A conformal image of the disc, of degree 9

The region is the image of |z| < 1 under f = z − z³/12 + z⁵/20 + z⁶/48 + z⁸/64 + z⁹/36. Bound the lowest eigenvalue λ of the continuum −∇² with a hard wall.

Bounds are rounded outwards (lower ones down, upper ones up). Gaps and percentages come from the printed bounds.

Here f′ = 1 − z²/4 + z⁴/4 + z⁵/8 + z⁷/8 + z⁸/4, and 1/4 + 1/4 + 1/8 + 1/8 + 1/4 ≤ 1, so Re f′ > 0 and f is one-to-one. Pulled back to the disc, with z = r exp(iθ), the problem is −∇²ψ = λ|f′|²ψ. The area is π(1 + 1/48 + 1/80 + 1/384 + 1/512 + 1/144) ≤ 1.04484π, so with j = 2.4048255…, Faber–Krahn gives λ ≥ j²/1.04484 ≥ 5.534. The trial state 1 − r² gives λ ≤ 1/(1/6 + 1/960 + 1/3360 + 1/21504 + 1/46080 + 1/15840) ≤ 5.948. The torsion function solves −∇²w₁ = |f′|² term by term:

source | term of w₁ | ∫source×w₁/π
1 | (1 − r²)/4 | 0.127144
r⁴/16 | (1 − r⁶)/576 | 0.001334
r⁸/16 | (1 − r¹⁰)/1600 | 0.000536
r¹⁰/64 | (1 − r¹²)/9216 | 0.000096
r¹⁴/64 | (1 − r¹⁶)/16384 | 0.000056
r¹⁶/16 | (1 − r¹⁸)/5184 | 0.000179
r⁹/16 × cos θ | (r − r¹¹)/1920 × cos θ | 0.000002
r¹⁵/16 × cos θ | (r − r¹⁷)/4608 × cos θ | 0.000001
−r²/2 × cos 2θ | −(r² − r⁴)/24 × cos 2θ | 0.000946
−r⁶/8 × cos 2θ | −(r² − r⁸)/480 × cos 2θ | 0.000095
r¹²/32 × cos 2θ | (r² − r¹⁴)/6144 × cos 2θ | −0.000010
−r⁷/16 × cos 3θ | −(r³ − r⁹)/1152 × cos 3θ | −2×10⁻⁷
r¹¹/16 × cos 3θ | (r³ − r¹³)/2560 × cos 3θ | 1×10⁻⁷
r¹³/16 × cos 3θ | (r³ − r¹⁵)/3456 × cos 3θ | 1×10⁻⁷
r⁴/2 × cos 4θ | (r⁴ − r⁶)/40 × cos 4θ | 0.000226
r¹²/8 × cos 4θ | (r⁴ − r¹⁴)/1440 × cos 4θ | 0.000019
r⁵/4 × cos 5θ | (r⁵ − r⁷)/96 × cos 5θ | 0.000026
−r⁹/16 × cos 5θ | −(r⁵ − r¹¹)/1536 × cos 5θ | −0.000004
−r¹⁰/8 × cos 6θ | −(r⁶ − r¹²)/864 × cos 6θ | 0.000002
r⁷/4 × cos 7θ | (r⁷ − r⁹)/128 × cos 7θ | 0.000014
r⁸/2 × cos 8θ | (r⁸ − r¹⁰)/72 × cos 8θ | 0.000039

The last column adds up to m₁ ≤ 0.13071. The disc with the same torsional rigidity πm₁ has a lower level (Kohler-Jobin), so λ ≥ j²/√(8m₁) ≥ 5.6554. Iterate −∇²wₙ₊₁ = |f′|²wₙ exactly, with mₙ = ∫|f′|²wₙ/π and m₀ = area/π. Then wₙ has the energy m₂ₙ₋₁/m₂ₙ, an upper bound, and the variance m₂ₙ₋₂/m₂ₙ − (m₂ₙ₋₁/m₂ₙ)². From below, Payne–Rayner's (∫ψ)² ≥ (4π/λ)∫ψ² gives λ²ⁿ⁺¹ ≥ 4/m₂ₙ, and Temple can use λ₂ ≥ 11, twice Faber–Krahn's bound (Krahn–Szegő).

n | m₂ₙ₋₁ | m₂ₙ | variance | Payne–Rayner | Temple | upper | Temple's gap/upper | time so far
1 | 0.1307001 | 0.02195131 | 12.15 | 5.6693 | 3.546 | 5.955 | 40% | 8 ms
2 | 0.003808585 | 0.0006644225 | 0.1804 | 5.7006 | 5.697 | 5.7322 | 0.61% | 50 ms
3 | 0.0001160326 | 2.026789×10⁻⁵ | 0.0070 | 5.7077 | 5.7236 | 5.7250 | 0.024% | 0.2 s

The best mixtures of the first two, three and four iterates put λ in [5.709, 5.726], [5.724545, 5.724627] and [5.724616, 5.724618]. Against the last upper bound, Faber–Krahn is 3.3% too low, and Kohler-Jobin 1.2%.